Consistent marginals for the spin-½ XY chain with a field along x

Each site n ∈ ℤ has a spin Sₙ of length ½ (ħ = 1), and

H = Σₙ [SˣₙSˣₙ₊₁ + 0.25 SʸₙSʸₙ₊₁ − 0.5 Sˣₙ].

Bound the ground-state energy per site, e, by requiring a cluster's density matrix to look translation invariant.

Gaps and percentages come from the printed, rounded numbers, unless stated otherwise.

On S₁…S₆, sharing each term equally among its copies gives

K = (1/5) (Sˣ₁Sˣ₂ + Sˣ₂Sˣ₃ + Sˣ₃Sˣ₄ + Sˣ₄Sˣ₅ + Sˣ₅Sˣ₆) + (1/20) (Sʸ₁Sʸ₂ + Sʸ₂Sʸ₃ + Sʸ₃Sʸ₄ + Sʸ₄Sʸ₅ + Sʸ₅Sʸ₆) − (1/12) (Sˣ₁ + Sˣ₂ + Sˣ₃ + Sˣ₄ + Sˣ₅ + Sˣ₆),

whose translates add up to H. The lowest of the 64 levels of K is −0.25624. So e ≥ −0.25624 (bounds are verified and rounded outwards). Averaged over translations, the true state has the same reduced density matrix (marginal) on S₁…S₅ and S₂…S₆, and minimizing ⟨K⟩ under that condition raises the bound to −0.25442. To see what matters, each row below requires one more operator to have the same mean on all its copies in the cluster. Each was picked for its gain and simplicity, from up to 13 tried at that step.

operator | copies' means in the previous optimal density matrix | e ≥ | part of the full gain so far | lost if only this row is dropped (from unrounded values)
SᶻₙSᶻₙ₊₁ | −0.075, −0.029, −0.047, −0.029, −0.075 | −0.25557 | 37% | 19%
SˣₙSˣₙ₊₁ | −0.231, −0.240, −0.218, −0.240, −0.231 | −0.25490 | 74% | 43%
Sˣₙ | 0.004, 0.002, 0.0003, 0.0001, 0.002, 0.004 | −0.25481 | 79% | 26%
SˣₙSʸₙ₊₁Sʸₙ₊₂ | 0.002, −0.001, −0.003, −0.004 | −0.25443 | 99.5% | 21%

The multipliers of these conditions add terms that cancel between translates. Rounded, they give the certificate

K′ = 0.018 Sˣ₁Sˣ₂ + 0.297 Sˣ₂Sˣ₃ + 0.251 Sˣ₃Sˣ₄ + 0.414 Sˣ₄Sˣ₅ + 0.02 Sˣ₅Sˣ₆ + 0.05 Sʸ₁Sʸ₂ + 0.05 Sʸ₂Sʸ₃ + 0.05 Sʸ₃Sʸ₄ + 0.05 Sʸ₄Sʸ₅ + 0.05 Sʸ₅Sʸ₆ + 0.004 Sˣ₁ + 0.026 Sˣ₂ − 0.071 Sˣ₃ − 0.268 Sˣ₄ − 0.182 Sˣ₅ − 0.009 Sˣ₆ − 0.018 Sᶻ₁Sᶻ₂ − 0.014 Sᶻ₂Sᶻ₃ + 0.045 Sᶻ₃Sᶻ₄ − 0.013 Sᶻ₄Sᶻ₅ + 0.052 Sˣ₁Sʸ₂Sʸ₃ + 0.104 Sˣ₂Sʸ₃Sʸ₄ − 0.051 Sˣ₃Sʸ₄Sʸ₅ − 0.105 Sˣ₄Sʸ₅Sʸ₆.

The lowest of the 64 levels of K′ is −0.25525. So e ≥ −0.25525. The last row's −0.25443 uses the multipliers before rounding, and the full −0.25442 uses all the conditions, in separate certificates.

Matrix-product states of bond dimension χ give e ≤ −0.253916 (χ = 2) and −0.253932 (χ = 4 to 32). The best product state found has −0.250000, so the correlation energy is about 0.003932. The table's three lower bounds impose no condition, equal means for the terms of H, and equal marginals. The gap from the third to −0.253932 is given relative to the correlation energy.

cluster | states | no condition | terms of H | marginals | gap | time
S₁S₂ | 4 | −0.3125 | −0.3125 | −0.3125 | 15× | 0.4 s
S₁S₂S₃ | 8 | −0.341 | −0.2601 | −0.2601 | 157% | 0.02 s
S₁…S₄ | 16 | −0.2612 | −0.2578 | −0.2578 | 98% | 0.02 s
S₁…S₅ | 32 | −0.306 | −0.2554 | −0.25442 | 12% | 0.04 s
S₁…S₆ | 64 | −0.25624 | −0.25475 | −0.25442 | 12% | 0.1 s
S₁…S₇ | 128 | −0.291 | −0.25452 | −0.254009 | 2.0% | 3 s

Hence −0.254009 ≤ e ≤ −0.253932. The lower bound comes from the marginals on S₁…S₇, by a separate certificate that is not printed. On S₁…S₇, operators outside H close 87% of the gap left at −0.25452.

uncertified mean (a selection) | optimum on 6 spins | on 7 | trial state
SˣₙSˣₙ₊₁ | −0.245 | −0.246 | −0.246
SʸₙSʸₙ₊₁ | −0.037 | −0.033 | −0.032
Sˣₙ | 0.0001 | 0.0001 | 0.0001
SᶻₙSᶻₙ₊₁ | −0.036 | −0.032 | −0.031

The optimum has entropy under 0.01 bits on S₁…S₆ but 1.00 on S₁…S₅, a drop that no translation-invariant state can have. On S₁…S₇ the drop is 0.058 bits.

With coefficient g on O = Sˣₙ, equal marginals within S₁…S₆ and freshly optimized trial states with χ ≤ 16 give:

g | e ≥ | e ≤ | product state | gap | ⟨O⟩ at the optimum | in the trial state
−0.25 | −0.25441 | −0.25392 | −0.25000 | 13% | 0.00003 | 0.00002
−0.5 | −0.25442 | −0.253932 | −0.250000 | 12% | 0.0001 | 0.0001
−0.75 | −0.25448 | −0.25396 | −0.25000 | 13% | 0.001 | 0.0003
−1 | −0.2817 | −0.2792 | −0.2625 | 15% | 0.168 | 0.197
−1.5 | −0.501963 | −0.501962 | −0.500000 | 0.051% | 0.498 | 0.498